Pairing of 6 active neutrons in orbits of a spherical Nilsson potential: quasi-spin bounds

Above a frozen core, the model keeps four levels (2s1/2, 1d3/2, 0h11/2, 1f7/2) at ε = 0, 0.4, 1.5, 5.5 MeV, with room for Ω = 1, 2, 6, 4 time-reversed pairs. All 6 neutrons are paired (seniority 0). With p_j pairs in level j, and S₊ = Σ S_j₊ creating a pair in any state,
H = 0.8 p₂ + 3 p₃ + 11 p₄ − G S₊S₋, G = 0.4 MeV.
Bound the lowest energy E in this sector.

Bounds are rounded outwards (lower ones down, upper ones up), and the terms that go into them to the safe side. Gaps come from the printed numbers, unless stated otherwise.

The levels are quasi-spins 1/2, 1, 3, 2, with S_j₊S_j₋ = p_j(Ω_j − p_j + 1). The Fermi sea p = (1, 2, 0, 0) gives E ≤ 1.6 − 0.4·(1·1 + 2·1) = 0.4. The total quasi-spin is ≤ 13/2, so its Casimir gives S₊S₋ ≤ 3·11 = 33 and E ≥ 1.6 − 0.4·33 = −11.6. The state φ that attains 33 fills each level to 3/13, and has energy (3/13)·63.6 − 13.2 ≤ 1.48.

Schur complement. The state φ draws 3 of 13 places without replacement, so its energy variance is (3·10/12)·[539.28/13 − (63.6/13)²] ≤ 43.872. Orthogonal to φ the quasi-spin is ≤ 11/2, so S₊S₋ ≤ 2·10 and H ≥ 1.6 − 0.4·20 = −6.4. With φ's energy rounded down, the lower root of (1.476 − E)(−6.4 − E) = 43.872 gives E ≥ −10.17.

Cooper pairs as bosons. Since p_j ≥ S_j₊S_j₋/Ω_j, Cauchy–Schwarz shows that each pair has at least the energy z, for any z < 0 with G Σ Ω_j/(2ε_j − z) ≤ 1. At z = −2.321 that sum is 0.4·(1/2.321 + 2/3.121 + 6/5.321 + 4/13.321) < 1, so E ≥ 3·(−2.321) ≥ −6.97.

Two-level pieces. Write H as a sum of three pieces, each with one step of the spectrum and a share of G, so that E is at least the sum of their minima. With q pairs above level k, a piece is tridiagonal in q, for two quasi-spins that Perron–Frobenius makes maximal.
k | piece | quasi-spins | q | lowest ≥
1 | 0.8 q − 0.02 S₊S₋ | 1/2, 6 | 2 to 3 | 1.122
2 | 2.2 q − 0.18 S₊S₋ | 3/2, 5 | 0 to 3 | −2.055
3 | 8 q − 0.2 S₊S₋ | 9/2, 2 | 0 to 3 | −4.601
Piece 1 has diagonal (1.14, 1.8) and off-diagonal −0.02·(√30). Shifted by −1.122, its pivots are 0.0180, 0.011 > 0.
Piece 2 has diagonal (−0.54, −0.32, 0.62, 2.28) and off-diagonal −0.18·(√30, √72, √72). Shifted by 2.055, its pivots are 1.52, 1.09, 0.542, 0.027 > 0.
Piece 3 has diagonal (−4.2, 4, 13, 22.8) and off-diagonal −0.2·(√84, √96, √54). Shifted by 4.601, its pivots are 0.401, 0.222, 0.300, 20 > 0.
Summing all three, E ≥ −5.54.

Barta. No off-diagonal element of H is positive, so E is at least the least local energy Hψ/ψ of any ψ > 0. With the amplitude Π x_j^p_j on each placement of the 3 pairs, Hψ/ψ = Σ 2ε_j p_j − G[3 + (Σ p_j/x_j)(Σ (Ω_j − p_j) x_j)]. For x = 1, 0.9231, 0.5057, 0.2013, the five lowest of the 15 fillings p and the highest are
(0, 0, 3, 0): 9 − 0.4·(3 + 5.9324·5.1685) ≥ −4.465
(1, 0, 2, 0): 6 − 0.4·(3 + 4.955·4.6742) ≥ −4.465
(1, 2, 0, 0): 1.6 − 0.4·(3 + 3.1667·3.8394) ≥ −4.464
(0, 0, 0, 3): 33 − 0.4·(3 + 14.9032·6.0817) ≥ −4.455
(1, 1, 1, 0): 3.8 − 0.4·(3 + 4.0608·4.2568) ≥ −4.315
(0, 2, 0, 1): 12.6 − 0.4·(3 + 7.13433·4.6381) ≥ −1.836
So E ≥ −4.465.

The projected BCS state (S₁₊ + 0.82 S₂₊ + 0.47 S₃₊ + 0.16 S₄₊)³|0⟩/3! has a squared norm of about 5.36, the t³ coefficient of (1 + t) (1 + 0.6724 t)² (1 + 0.2209 t)⁶ (1 + 0.0256 t)⁴. It has ⟨p⟩ ≈ 0.605, 0.987, 1.29, 0.113 and, from unrounded values, Σ 2ε_j⟨p_j⟩ ≤ 5.91748 and ⟨S₊S₋⟩ ≥ 24.83852, so E ≤ 5.91748 − 0.4·24.83852 ≤ −4.0179. Barta's least and greatest local energies Hψ/ψ for a converged ψ > 0 (15 components, 10 ms) give −4.0239 ≤ E ≤ −4.0238, with ⟨p⟩ ≈ 0.610, 0.989, 1.28, 0.116. That upper bound is a gain of 4.4238 MeV on the sea, of which this projected state misses 0.13%.

The column G = 0.4 gives the gap from each lower bound above to −4.0238, as a share of that gain. The other two use their own gains, and retuned, unrounded bounds.
method | G = 0.1 | G = 0.4 | G = 1.6 | time
Casimir | 2246% | 171% | 30% | <1 ms
Schur | 3555% | 139% | 5.1% | <1 ms
bosons | 27% | 67% | 21% | 60 ms
two-level pieces | 112% | 34% | 1.9% | 30 ms
Barta | 130% | 10% | 0.75% | 30 ms